Consistent marginals for the spin-1 XXZ J₁–J₂ chain with single-ion anisotropy and a field along x

Each site n ∈ ℤ has a spin Sₙ of length 1 (ħ = 1), and

H = Σₙ [−(SˣₙSˣₙ₊₁ + SʸₙSʸₙ₊₁) − 0.25 SᶻₙSᶻₙ₊₁ + 0.5 (SˣₙSˣₙ₊₂ + SʸₙSʸₙ₊₂) + 0.125 SᶻₙSᶻₙ₊₂ − 0.5 (Sᶻₙ)² − 2 Sˣₙ].

Bound the ground-state energy per site, e, by requiring a cluster's density matrix to look translation invariant.

Gaps and percentages come from the printed, rounded numbers, unless stated otherwise.

On S₁…S₄, sharing each term equally among its copies gives

K = −(1/3) (Sˣ₁Sˣ₂ + Sʸ₁Sʸ₂ + Sˣ₂Sˣ₃ + Sʸ₂Sʸ₃ + Sˣ₃Sˣ₄ + Sʸ₃Sʸ₄) − (1/12) (Sᶻ₁Sᶻ₂ + Sᶻ₂Sᶻ₃ + Sᶻ₃Sᶻ₄) + (1/4) (Sˣ₁Sˣ₃ + Sʸ₁Sʸ₃ + Sˣ₂Sˣ₄ + Sʸ₂Sʸ₄) + (1/16) (Sᶻ₁Sᶻ₃ + Sᶻ₂Sᶻ₄) − (1/8) [(Sᶻ₁)² + (Sᶻ₂)² + (Sᶻ₃)² + (Sᶻ₄)²] − (1/2) (Sˣ₁ + Sˣ₂ + Sˣ₃ + Sˣ₄),

whose translates add up to H. The lowest of the 81 levels of K is −2.79504. So e ≥ −2.79504 (bounds are verified and rounded outwards). Averaged over translations, the true state has the same reduced density matrix (marginal) on S₁S₂S₃ and S₂S₃S₄, and minimizing ⟨K⟩ under that condition raises the bound to −2.78585. To see what matters, each row below requires one more operator to have the same mean on all its copies in the cluster. Each was picked for its gain and simplicity, from up to 13 tried at that step.

operator | copies' means in the previous optimal density matrix | e ≥ | part of the full gain so far | lost if only this row is dropped (from unrounded values)
SˣₙSˣₙ₊₁ + SʸₙSʸₙ₊₁ | 1.076, 1.016, 1.076 | −2.79316 | 20% | 58%
(Sˣₙ)² | 0.991, 0.986, 0.986, 0.991 | −2.79160 | 37% | 3%
SˣₙSˣₙ₊₁ | 0.977, 0.980, 0.977 | −2.79009 | 54% | 0.9%
SᶻₙSᶻₙ₊₁ | −0.072, −0.082, −0.072 | −2.78786 | 78% | 44%
(Sᶻₙ)² | 0.543, 0.514, 0.514, 0.543 | −2.78602 | 98% | 20%

The multipliers of these conditions add terms that cancel between translates. Rounded, they give the certificate

K′ = −(Sˣ₂Sˣ₃ + Sʸ₂Sʸ₃) + 0.18 Sᶻ₁Sᶻ₂ − 0.61 Sᶻ₂Sᶻ₃ + 0.18 Sᶻ₃Sᶻ₄ + 0.25 (Sˣ₁Sˣ₃ + Sʸ₁Sʸ₃) + 0.25 (Sˣ₂Sˣ₄ + Sʸ₂Sʸ₄) + 0.0625 Sᶻ₁Sᶻ₃ + 0.0625 Sᶻ₂Sᶻ₄ − 0.04 (Sᶻ₁)² − 0.22 (Sᶻ₂)² − 0.2 (Sᶻ₃)² − 0.04 (Sᶻ₄)² − 0.5 Sˣ₁ − 0.5 Sˣ₂ − 0.5 Sˣ₃ − 0.5 Sˣ₄ + 0.34 (Sˣ₁)² − 0.34 (Sˣ₂)² − 0.34 (Sˣ₃)² + 0.34 (Sˣ₄)² − 0.26 Sˣ₁Sˣ₂ + 0.52 Sˣ₂Sˣ₃ − 0.26 Sˣ₃Sˣ₄.

The lowest of the 81 levels of K′ is −2.78619. So e ≥ −2.78619. The last row's −2.78602 uses the multipliers before rounding, and the full −2.78585 uses all the conditions, in separate certificates.

Matrix-product states of bond dimension χ give e ≤ −2.7829 (χ = 2) and −2.7840 (χ = 4 to 32). The best product state found has −2.7604, so the correlation energy is about 0.0236. The table's three lower bounds impose no condition, equal means for the terms of H, and equal marginals. The gap from the third to −2.7840 is given relative to the correlation energy.

cluster | states | no condition | terms of H | marginals | gap | time
S₁S₂S₃ | 27 | −2.799 | −2.799 | −2.799 | 64% | 0.4 s
S₁…S₄ | 81 | −2.79504 | −2.78601 | −2.78585 | 7.8% | 0.1 s

Hence −2.78585 ≤ e ≤ −2.7840. The lower bound comes from the marginals on S₁…S₄, by a separate certificate that is not printed. On S₁…S₄, operators outside H close 8% of the gap left at −2.78601.

uncertified mean | optimum on 4 spins | trial state
SˣₙSˣₙ₊₁ + SʸₙSʸₙ₊₁ | 1.044 | 1.042
SᶻₙSᶻₙ₊₁ | −0.074 | −0.069
SˣₙSˣₙ₊₂ + SʸₙSʸₙ₊₂ | 0.957 | 0.965
SᶻₙSᶻₙ₊₂ | 0.020 | 0.022
(Sᶻₙ)² | 0.531 | 0.531
Sˣₙ | 0.988 | 0.989
(Sˣₙ)² | 0.989 | 0.991
SˣₙSˣₙ₊₁ | 0.981 | 0.983

The optimum has entropy 0.06 bits on S₁…S₄ but 0.10 on S₁S₂S₃, a drop that no translation-invariant state can have.

With coefficient g on O = Sˣₙ, equal marginals within S₁…S₄ and freshly optimized trial states with χ ≤ 16 give:

g | e ≥ | e ≤ | product state | gap | ⟨O⟩ at the optimum | in the trial state
−0.5 | −1.340 | −1.323 | −1.271 | 33% | 0.886 | 0.921
−1 | −1.8067 | −1.8007 | −1.7656 | 17% | 0.963 | 0.973
−2 | −2.78585 | −2.7840 | −2.7604 | 7.8% | 0.988 | 0.989
−3 | −3.7772 | −3.7761 | −3.7578 | 6.0% | 0.994 | 0.994
−4 | −4.77221 | −4.77128 | −4.75625 | 6.2% | 0.996 | 0.996